Local energies for two electrons on a ring of eight sites

The bonds ⟨ij⟩ are 1–2, 1–8, 2–3, 3–4, 4–5, 5–6, 6–7, 7–8. An up and a down electron hop with amplitude −t, and have energy U on the same site and V on bonded sites. Enclose the lowest eigenvalue E₀ for
  (a) t = 2; U = −4; V = −1
  (b) t = 2; U = 2; V = 1
  (c) t = 2; U = 4; V = −1

Bounds are rounded outwards (lower ones down, upper ones up). Percentages come from the rounded numbers as printed.

(a) Let ψ depend on the particles' sites, in the order named. No off-diagonal element is positive, so by Perron–Frobenius some ground state is nonnegative and has every symmetry. Up to the site permutations (1 2 3 4 5 6 7 8) and (1 3)(4 8)(5 7), and exchanging the electrons, the amplitudes (with their weights) are ψ₁ on [1,1] (8), ψ₂ on [1,2] (16), ψ₃ on [1,3] (16), ψ₄ on [1,4] (16), ψ₅ on [1,5] (8). The weight w counts the configurations that share an amplitude. H is symmetric for the squared norm Σ wψ², and ⟨H⟩ = Σ wψ(Hψ)/Σ wψ². On the amplitudes, H acts as
  (Hψ)₁ = −4ψ₁ − 8ψ₂
  (Hψ)₂ = −4ψ₁ − ψ₂ − 4ψ₃
  (Hψ)₃ = −4ψ₂ − 4ψ₄
  (Hψ)₄ = −4ψ₃ − 4ψ₅
  (Hψ)₅ = −8ψ₄
The row sums are −12, −9, −8, −8, −8, so E₀ ≥ −12 (Gershgorin).

For any positive ψ, the lowest level is a weighted average of the entry-by-entry ratios Hψ/ψ, as the overlap of ψ with that nonnegative ground state shows. So the least ratio is a lower bound (Barta), while ⟨H⟩ is an upper bound. ψ = (4, 3, 2, 2, 2) gives Hψ = (−40, −27, −20, −16, −16), with ratios −10, −9, −10, −8, −8. The least gives E₀ ≥ −10, and ⟨H⟩ = (−1280 − 1296 − 640 − 512 − 256)/(128 + 144 + 64 + 64 + 32) = −83/9 ≤ −9.2222.

ψ = (19, 13, 8, 6, 6) gives Hψ = (−180, −121, −76, −56, −48), with ratios of about −9.47, −9.31, −9.5, −9.33, −8. The least gives E₀ ≥ −19/2 = −9.5, and ⟨H⟩ = (−27360 − 25168 − 9728 − 5376 − 2304)/(2888 + 2704 + 1024 + 576 + 288) = −8742/935 ≤ −9.3497.

ψ = (79, 53, 32, 22, 19) gives Hψ = (−740, −497, −300, −204, −176), with ratios of about −9.37, −9.38, −9.375, −9.27, −9.26. The least gives E₀ ≥ −497/53 ≥ −9.3774, and ⟨H⟩ = (−467680 − 421456 − 153600 − 71808 − 26752)/(49928 + 44944 + 16384 + 7744 + 2888) = −5487/586 ≤ −9.3634.

Hence −9.3774 ≤ E₀ ≤ −9.3634, a gap of 0.26% of the trial energy's depth below the best unsymmetrized configuration (at −4). Numerically (uncertified) E₀ ≈ −9.3637, so the lower bound has 98% of the slack.

(b) Now
  (Hψ)₁ = 2ψ₁ − 8ψ₂
  (Hψ)₂ = −4ψ₁ + ψ₂ − 4ψ₃
  (Hψ)₃ = −4ψ₂ − 4ψ₄
  (Hψ)₄ = −4ψ₃ − 4ψ₅
  (Hψ)₅ = −8ψ₄
The row sums are −6, −7, −8, −8, −8, so E₀ ≥ −8.

ψ = (10, 11, 14, 16, 17) gives Hψ = (−68, −85, −108, −124, −128), with ratios of about −6.8, −7.73, −7.71, −7.75, −7.53. The least gives E₀ ≥ −31/4 = −7.75, and ⟨H⟩ = (−5440 − 14960 − 24192 − 31744 − 17408)/(800 + 1936 + 3136 + 4096 + 2312) ≤ −7.6338.

ψ = (36, 43, 57, 66, 69) gives Hψ = (−272, −329, −436, −504, −528), with ratios of about −7.56, −7.65, −7.65, −7.64, −7.65. The least gives E₀ ≥ −176/23 ≥ −7.6522, and ⟨H⟩ = (−78336 − 226352 − 397632 − 532224 − 291456)/(10368 + 29584 + 51984 + 69696 + 38088) ≤ −7.6406.

Hence −7.6522 ≤ E₀ ≤ −7.6406, a gap of 0.15% of the trial energy's depth below the best unsymmetrized configuration (at 0). Numerically E₀ ≈ −7.6407, so the lower bound has over 99% of the slack.

(c) Now
  (Hψ)₁ = 4ψ₁ − 8ψ₂
  (Hψ)₂ = −4ψ₁ − ψ₂ − 4ψ₃
  (Hψ)₃ = −4ψ₂ − 4ψ₄
  (Hψ)₄ = −4ψ₃ − 4ψ₅
  (Hψ)₅ = −8ψ₄
The row sums are −4, −9, −8, −8, −8, so E₀ ≥ −9.

ψ = (2, 3, 3, 3, 3) gives Hψ = (−16, −23, −24, −24, −24), with ratios of about −8, −7.67, −8, −8, −8. The least gives E₀ ≥ −8, and ⟨H⟩ = (−256 − 1104 − 1152 − 1152 − 576)/(32 + 144 + 144 + 144 + 72) = −530/67 ≤ −7.9104.

ψ = (35, 52, 55, 57, 58) gives Hψ = (−276, −412, −436, −452, −456), with ratios of about −7.89, −7.92, −7.93, −7.93, −7.86. The least gives E₀ ≥ −452/57 ≥ −7.9299, and ⟨H⟩ = (−77280 − 342784 − 383680 − 412224 − 211584)/(9800 + 43264 + 48400 + 51984 + 26912) ≤ −7.9150.

Hence −7.9299 ≤ E₀ ≤ −7.9150, a gap of 0.22% of the trial energy's depth below the best unsymmetrized configuration (at −1). Numerically E₀ ≈ −7.9151, so the lower bound has over 99% of the slack.